A one-dimensional cluster A₃BC with contact forces

The real line holds three bosons A of mass 1, one particle B of mass 5 and a fixed centre C. H = Σpᵢ²/2mᵢ + Σgᵢⱼδ(xᵢ − xⱼ) over ten pairs (ħ = 1), where g(AA) = 1, g(AB) = −4, g(AC) = −3 and g(BC) = −2. Is A₃BC stable, and where is the bottom E of its spectrum?

Decimal bounds, including those on the margin of stability, are rounded outwards (lower ones down, upper ones up). Percentages come from the printed bounds.

A pair of reduced mass μ has the cusp exp(−κ|x|), with κ = −μg: κ(AA) = −1 × 1/2 = −1/2, κ(AB) = 4 × 5/6 = 10/3, κ(AC) = 3 × 1 = 3 and κ(BC) = 2 × 5 = 10. So AB is bound at −½ × 10/3 × 4 = −20/3, AC is bound at −½ × 3 × 3 = −9/2 and BC is bound at −½ × 10 × 2 = −10.

Share each particle's kinetic energy equally among its attractive pairs (two for A, four for B), which then have reduced masses μ(AB) = 20/11, μ(AC) = 2 and μ(BC) = 20. Dropping the AA repulsion leaves E ≥ −Σμg²/2 = −1217/11 ≥ −110.6364.

Barta: E is at least the least Hψ/ψ of any positive ψ. The product ψ of the ten cusps cancels every δ, and decays in each gap at the rate a = Σκ of the pairs spanning it. With vᵢ = −∂ᵢ ln ψ/mᵢ, the ten orderings up to reflection have
ordering | a | v | Hψ/ψ = −Σ½mv² | probability
AAABC | 16/3, 35/3, 19, 19 | −16/3, −19/3, −22/3, 0, 0 | −367/6 | 0.0666
AAACB | 16/3, 35/3, 19, 20 | −16/3, −19/3, −22/3, 0, 4 | −607/6 | 0.0633
AABAC | 16/3, 35/3, 55/3, 19 | −16/3, −19/3, −4/3, −2/3, 0 | −701/18 | 0.0690
AABCA | 16/3, 35/3, 55/3, 16/3 | −16/3, −19/3, −4/3, 0, 16/3 | −953/18 | 0.2459
AACAB | 16/3, 35/3, 56/3, 20 | −16/3, −19/3, 0, −4/3, 4 | −451/6 | 0.0644
AACBA | 16/3, 35/3, 56/3, 16/3 | −16/3, −19/3, 0, 8/3, 16/3 | −1193/18 | 0.2415
ABAAC | 16/3, 56/3, 55/3, 19 | −16/3, −8/3, 1/3, −2/3, 0 | −581/18 | 0.0431
ABACA | 16/3, 56/3, 55/3, 16/3 | −16/3, −8/3, 1/3, 0, 16/3 | −833/18 | 0.1537
ACAAB | 16/3, 55/3, 56/3, 20 | −16/3, 0, −1/3, −4/3, 4 | −331/6 | 0.0410
BAAAC | 20, 56/3, 55/3, 19 | −4, 4/3, 1/3, −2/3, 0 | −247/6 | 0.0115
The least value, in AAACB, proves E ≥ −607/6 ≥ −101.1667. The probabilities go as 1/Πa, and averaging with their unrounded values gives E ≤ −58.2674.

The v need not be a gradient. Squaring ∂ᵢ + mᵢvᵢ proves E ≥ −max Σ½mv² whenever the separation speeds of two neighbours, before and after their exchange, add up to at least −2g: −2 for AA, 8 for AB, 6 for AC and 4 for BC. The centre C keeps v = 0. The optimum rounds to this, with v reversed and negated in mirror images.
ordering | v | Σ½mv²
AAABC | −5.11, −6.11, −7.11, −1.17, 0 | 60.4204
AAACB | −4.12, −5.12, −6.12, 0, 2.83 | 60.34385
AABAC | −5.94, −6.94, −2.72, −0.66, 0 | 60.4374
AABCA | −5.7, −6.7, −1.73, 0, 5.34 | 60.43005
AACAB | −4.22, −5.22, 0, −0.12, 3.89 | 60.36585
AACBA | −4.75, −5.75, 0, 2.27, 6.26 | 60.28855
ABAAC | −6.64, −3.88, −0.1, −1.1, 0 | 60.2908
ABACA | −6.57, −3.28, −0.25, 0, 4.9 | 60.5147
ACAAB | −4.39, 0, 0.78, −0.22, 4.49 | 60.3647
BAAAC | −4.85, 0.39, −0.61, −1.61, 0 | 60.3644
In AACBA, for instance, AA has 2 × (−1) = −2, AC has 5.75 + 0.25 = 6 with ACABA, CB has 2.27 + 1.73 = 4 with AABCA and BA has 3.99 + 4.01 = 8 with AACAB. Hence E ≥ −60.5147.

For an upper bound, let the rate in a gap depend freely on the two groups that it separates: a = 5.4 for A–A₂BC, 19.4 for B–A₃C, 21.5 for C–A₃B, 11.3 for A₂–ABC, 19.5 for AB–A₂C, 20.2 for AC–A₂B and 17.8 for BC–A₃.
ordering | probability, rounded to sum to 1 | v | Σ½mv² | contacts Σga
AAABC | 0.0695 | −5.4, −5.9, −6.5, −0.74, 0 | 54.48 | 5.4 + 11.3 − 71.2 − 43 = −97.5
AAACB | 0.0770 | −5.4, −5.9, −6.5, 0, 3.88 | 90.75 | 5.4 + 11.3 − 53.4 − 38.8 = −75.5
AABAC | 0.0612 | −5.4, −5.9, −1.78, −1.3, 0 | 40.75 | 5.4 − 45.2 − 80.8 − 64.5 = −185.1
AABCA | 0.2437 | −5.4, −5.9, −1.78, 0, 5.4 | 54.49 | 5.4 − 45.2 − 40.4 − 16.2 = −96.4
AACAB | 0.0703 | −5.4, −5.9, 0, 0.1, 3.88 | 69.63 | 5.4 − 33.9 − 58.5 − 77.6 = −164.6
AACBA | 0.2524 | −5.4, −5.9, 0, 2.82, 5.4 | 66.45 | 5.4 − 33.9 − 39 − 21.6 = −89.1
ABAAC | 0.0355 | −5.4, −2.82, −0.7, −1.3, 0 | 35.55 | −21.6 − 78 + 20.2 − 64.5 = −143.9
ABACA | 0.1412 | −5.4, −2.82, −0.7, 0, 5.4 | 49.29 | −21.6 − 78 − 60.6 − 16.2 = −176.4
ACAAB | 0.0393 | −5.4, 0, 0.7, 0.1, 3.88 | 52.47 | −16.2 − 60.6 + 19.5 − 77.6 = −134.9
BAAAC | 0.0099 | −3.88, −0.1, −0.7, −1.3, 0 | 38.73 | −77.6 + 19.5 + 20.2 − 64.5 = −102.4
The unrounded entries give E ≤ −58.9239, and sums of 3, 8 and 24 such functions, with identical particles told apart and then symmetrized, give −59.0685, −59.4313 and −59.5650 (3.4 s).

Against E ≤ −59.5650, relative gaps are 86% for shared kinetic energy, 70% for Barta and 1.4% for the unrounded v, whose bound is −60.3805 (30 ms). Dropping the AA repulsion lowers that to −68.605. Uncertified, the optimum's multipliers (and the trial state) give probability 0.273 (0.261) to AACBA, 0.229 (0.235) to AABCA and 0.124 (0.136) to ABACA, the trial state's three likeliest orderings, while ⟨δ⟩ is 2.49 (2.52) for AA, 4.86 (4.74) for AB, 4.93 (4.86) for AC and 12.78 (12.80) for BC.

The same bound on the fragments gives thresholds of at least −45.9672 for A + A₂BC, at least −29.1919 for A₂ + ABC, at least −16.4371 for AC + A₂B, at least −16.0000 for C + A₃B, at least −14.3548 for AB + A₂C, −10 for BC + A₃ and at least −9.8168 for B + A₃C. So A₃BC is stable, by at least 13.5978, or about 23% of |E|.